Zero-range trimers of one atom each of ¹⁷⁴Yb, ⁴⁰K and ²³Na

One atom each of ¹⁷⁴Yb, ⁴⁰K and ²³Na are at rest in the continuum, with orbital angular momentum L = 0. Units are such that ħ²/2m = 23/174, 23/40 and 1. The ¹⁷⁴Yb–²³Na and ⁴⁰K–²³Na pairs alone have zero-range s-wave forces, which act only while the third particle's wave number q is below Λ = 1. The scattering length is a₁ = −50, −200, −3000, ∞, 5000, 200 or 40 for the first, with a₂ = −50. Enclose the trimers' energies E = −B.

Bounds and ranges are rounded outwards (lower ends down, upper ends up), with λ and each entry of Schur's maximum rounded up. Percentage excesses come from the printed bounds.

Counting levels. Below the dimer threshold, the number of levels under −B equals the number of eigenvalues above 1 of the Skorniakov–Ter-Martirosian kernel K(q, q′) on 0 < q < Λ (Birman–Schwinger). With k = ħ²/2m, a pair ij and its spectator l have kinetic energy κp² + νq², where κ = kᵢ + kⱼ and ν = kₗ + kᵢkⱼ/κ, and d(q) is the pair's inverse scattering amplitude. Passing a particle k from a pair κ to a pair κ′ contributes w/(π sin φ) times the Legendre function Q₀(z) = artanh(1/z), where sin φ = k/√(κκ′) and w counts the exchanges:
¹⁷⁴Yb–²³Na has κ = 197/174 and ν ≈ 0.6918, so d₁(q) = √(0.6110q² + (174/197)B) − 1/a₁;
⁴⁰K–²³Na has κ = 63/40 and ν ≈ 0.4973, so d₂(q) = √(0.3157q² + (40/63)B) − 1/a₂;
w = 1 and sin φ ≈ 0.7489 give K₁₂ ≈ 0.4251 Q₀[((63/40)q² + (197/174)q′² + B)/(2qq′)]/√(d₁(q) d₂(q′)).
K is symmetric, and its other blocks vanish. These decimals are rounded, and everything is calculated from the unrounded κ, ν and sin φ.

Scale invariance. At B = 1/a = 0 and without the cut-off, each block multiplies q^(is − 1/2) by 2w sinh(φs)/[s sin 2φ cosh(πs/2)], with q measured in units of √κ. At s = 0 these form the matrix [0, 1.7053; 1.7053, 0], whose top eigenvalue is at most λ = 1.706. It falls to 1 at s₀ ∈ [0.77170, 0.77171], so when every a is infinite there is an Efimov tower, with energy ratios tending to exp(2π/s₀) ≈ 3.44×10³. Since Q₀ is positive and falls as B grows, Schur's test rules out levels below −B if d(q) ≥ λq√(ν/κ) for all q < Λ. Take a₁ = ∞. The worst q is Λ, so B ≤ max of κ(λΛ√(ν/κ) + 1/a)² − νΛ², that is of 1.33 and 0.891.

Sharper tests. A trace of K² or K⁴ below 1 also excludes levels. For two-sided bounds, K is interpolated at n Gauss points on each of about 9 panels (more at shallower depths). Analyticity bounds the error in the Hilbert–Schmidt norm by a δ ∝ 3⁻ⁿ, and no eigenvalue moves by more. For the lowest level:
test | B ≥ | B ≤ | its excess over the best lower bound | time
Schur's test | – | 1.33 | 68406% | <0.01 s
tr K² < 1 | – | 0.0308 | 1486% | 0.07 s
tr K⁴ < 1 | – | 0.0103 | 431% | 0.08 s
n = 7, δ ≈ 0.20 | – | 0.0209 | 977% | 0.07 s
n = 10, δ ≈ 0.0072 | 0.0017 | 0.0022 | 13% | 0.1 s
n = 14, δ ≈ 8.9×10⁻⁵ | 0.001938 | 0.001945 | 0.18% | 0.2 s
n = 19, δ ≈ 3.7×10⁻⁷ | 0.00194144 | 0.00194149 | 0.0026% | 0.3 s
At that level K's largest eigenvalues in size are about 1.000, −1.000, −0.385, 0.385 and −0.147; all but the 1 are slack in the traces. As the depth below threshold shrinks, the three highest eigenvalues rise (uncertified; the trace runs over all, unrounded):
depth | first | second | third | tr K²
0.2 | 0.3644 | 0.0399 | 0.00543 | 0.2688
0.02 | 0.7518 | 0.1907 | 0.0523 | 1.209
0.002 | 0.9978 | 0.3827 | 0.1460 | 2.335
0.0002 | 1.113 | 0.5318 | 0.2470 | 3.205
2×10⁻⁵ | 1.153 | 0.6123 | 0.3218 | 3.705
2×10⁻⁷ | 1.165 | 0.6498 | 0.3763 | 4.017
2×10⁻⁹ | 1.165 | 0.6515 | 0.3808 | 4.057

The spectrum, with n = 19 (14 for the last column) and up to five levels. Depths are measured from the threshold.
a₁ | threshold B | depths of the levels | any other is shallower than
−50 | 0 | [0.0005200, 0.0005202] | 7×10⁻¹⁰
−200 | 0 | [0.001532, 0.001533] | 7×10⁻¹⁰
−3000 | 0 | [0.001913, 0.001914] | 7×10⁻¹⁰
∞ | 0 | [0.001941, 0.001942] | 7×10⁻¹⁰
5000 | 4.529×10⁻⁸ | [0.001958, 0.001959] | 7×10⁻¹⁰
200 | 2.830×10⁻⁵ | [0.002355, 0.002356] | 3×10⁻⁹
40 | 0.0007076 | [0.003785, 0.003786] | 7×10⁻⁸
At a₁ = −50, −200 and −3000 the trimer is Borromean, as no pair binds.